Temple's bound for an excited level of He₂H⁴⁺ as a bent triatomic

Nuclei 1–3, of charges 2, 2, 1, are fixed in the xy plane with R₁₂ = 3, R₂₃ = 4.5 and an angle of 120° at 2, which the x axis bisects. An electron in ℝ³, at distances r₁, r₂, r₃ from them, has H = −½Δ − 2/r₁ − 2/r₂ − 1/r₃ in atomic units. We enclose the lowest level E that transforms like z under Cs, about the centroid, from a trial function's mean ⟨H⟩ and variance σ².

Bounds are rounded outwards (lower ones down, upper ones up), and gaps come from the printed numbers. Each basis's ⟨H⟩ and Eckart's numerator are rounded up, and ρ and Eckart's denominator down.

The point group is Cs, and no two sites are equivalent. The distances, which the sums use unrounded, are
site | to 1 | to 2 | to 3 | others' charge/distance, summed
1 | 0 | 3 | 6.54 | 0.820
2 | 3 | 0 | 4.5 | 0.889
3 | 6.54 | 4.5 | 0 | 0.750

All trial functions below have E's symmetry. If ρ is at most the next level of that symmetry, then ⟨(H−E)(H−ρ)⟩ ≥ 0, so E ≥ ⟨H⟩ − σ²/(ρ − ⟨H⟩) once ⟨H⟩ < ρ. Birman–Schwinger with N Sturmian shells on each of the 3 sites and a bounded tail certifies these floors under the first three such levels:
N | lowest | second | third | time
2 | −2.04 | −1.97 | −1.69 | 20 ms
4 | −1.48 | −1.27 | −0.970 | 20 ms
6 | −1.40 | −1.15 | −0.916 | 40 ms
8 | −1.38 | −1.11 | −0.907 | 60 ms
12 | −1.38 | −1.10 | −0.904 | 0.7 s
14 | −1.373 | −1.096 | −0.9034 | 2.6 s
So take ρ = −1.1.

Now give each site Gaussians with exponents 0.012×2.5ʲ, j = 0–16 for p, 0–7 for d and 2–5 for f, and keep their combinations of that symmetry; the interval integrals take 1.7 s. Temple uses the Ritz vector, and Lehmann's bound is Temple's maximized over the basis, which grows in j or in angular momentum, whichever gives the smaller σ². The split is the percentage of σ² within 0.1 of a site, from 0.1 to 1, and beyond 1 (uncertified).
basis | size | ⟨H⟩ | σ² ≤ | split | Temple | Lehmann | its gap/(−E)
p, j≤4 | 15 | −1.333 | 0.0749 | 1/58/41 | −1.66 | −1.61 | 20%
p, j≤6 | 21 | −1.342 | 0.0312 | 3/24/73 | −1.48 | −1.46 | 8.6%
pd, j≤6 | 63 | −1.3700 | 0.0108 | 8/56/36 | −1.410 | −1.408 | 2.8%
pd, j≤8 | 75 | −1.3701 | 0.00444 | 8/10/82 | −1.387 | −1.385 | 1.1%
pdf, j≤8 | 111 | −1.37167 | 0.000963 | 40/23/37 | −1.3753 | −1.3751 | 0.25%
pdf, j≤11 | 120 | −1.37168 | 0.000445 | 5/15/80 | −1.3734 | −1.3730 | 0.096%
pdf, j≤16 | 135 | −1.37168 | 0.000442 | 4/16/80 | −1.3734 | −1.3730 | 0.096%
In the last row Temple's bound is 0.000442/0.272 ≈ 0.0016 under ⟨H⟩, and doesn't beat the Sturmian floor −1.373.

Raising the top exponent from 2.9 to 18 divides σ² by 2.4 and lifts Temple's bound by 0.023, while the unrounded ⟨H⟩ moves by 0.0001.

Leaving out some of the 135 functions moves the two unrounded bounds as follows:
left out | ⟨H⟩ rises by | Lehmann falls by
j>8 | 1.5×10⁻⁶ | 0.0021
exponents up to 0.03 | 4.4×10⁻⁶ | 2.5×10⁻⁵
d | 0.024 | 0.037
f | 0.0015 | 0.0094
those on {1} | 0.030 | 0.017
those on {2} | 0.054 | 0.038
those on {3} | 3.4×10⁻⁵ | 0.00011

The second level's floor from N = 2, −1.97, is under E itself and can't serve as ρ. With ρ = −1.27 from N = 4, Temple's last gap would be 0.0043 in place of 0.0016. Lehmann's method with two levels under ρ = −0.904 gives E ≥ −1.3724. Its floor for the second level of this symmetry, with the second Ritz value, puts that level in [−1.09399, −1.09355], which is [0.2776, 0.2789] above E. By Eckart's inequality, at most (⟨H⟩ − E)/(ρ − E) ≤ 0.00072/0.272 ≤ 0.0027 of the last Ritz vector's squared norm lies outside the true state. Altogether −1.3724 ≤ E ≤ −1.37168.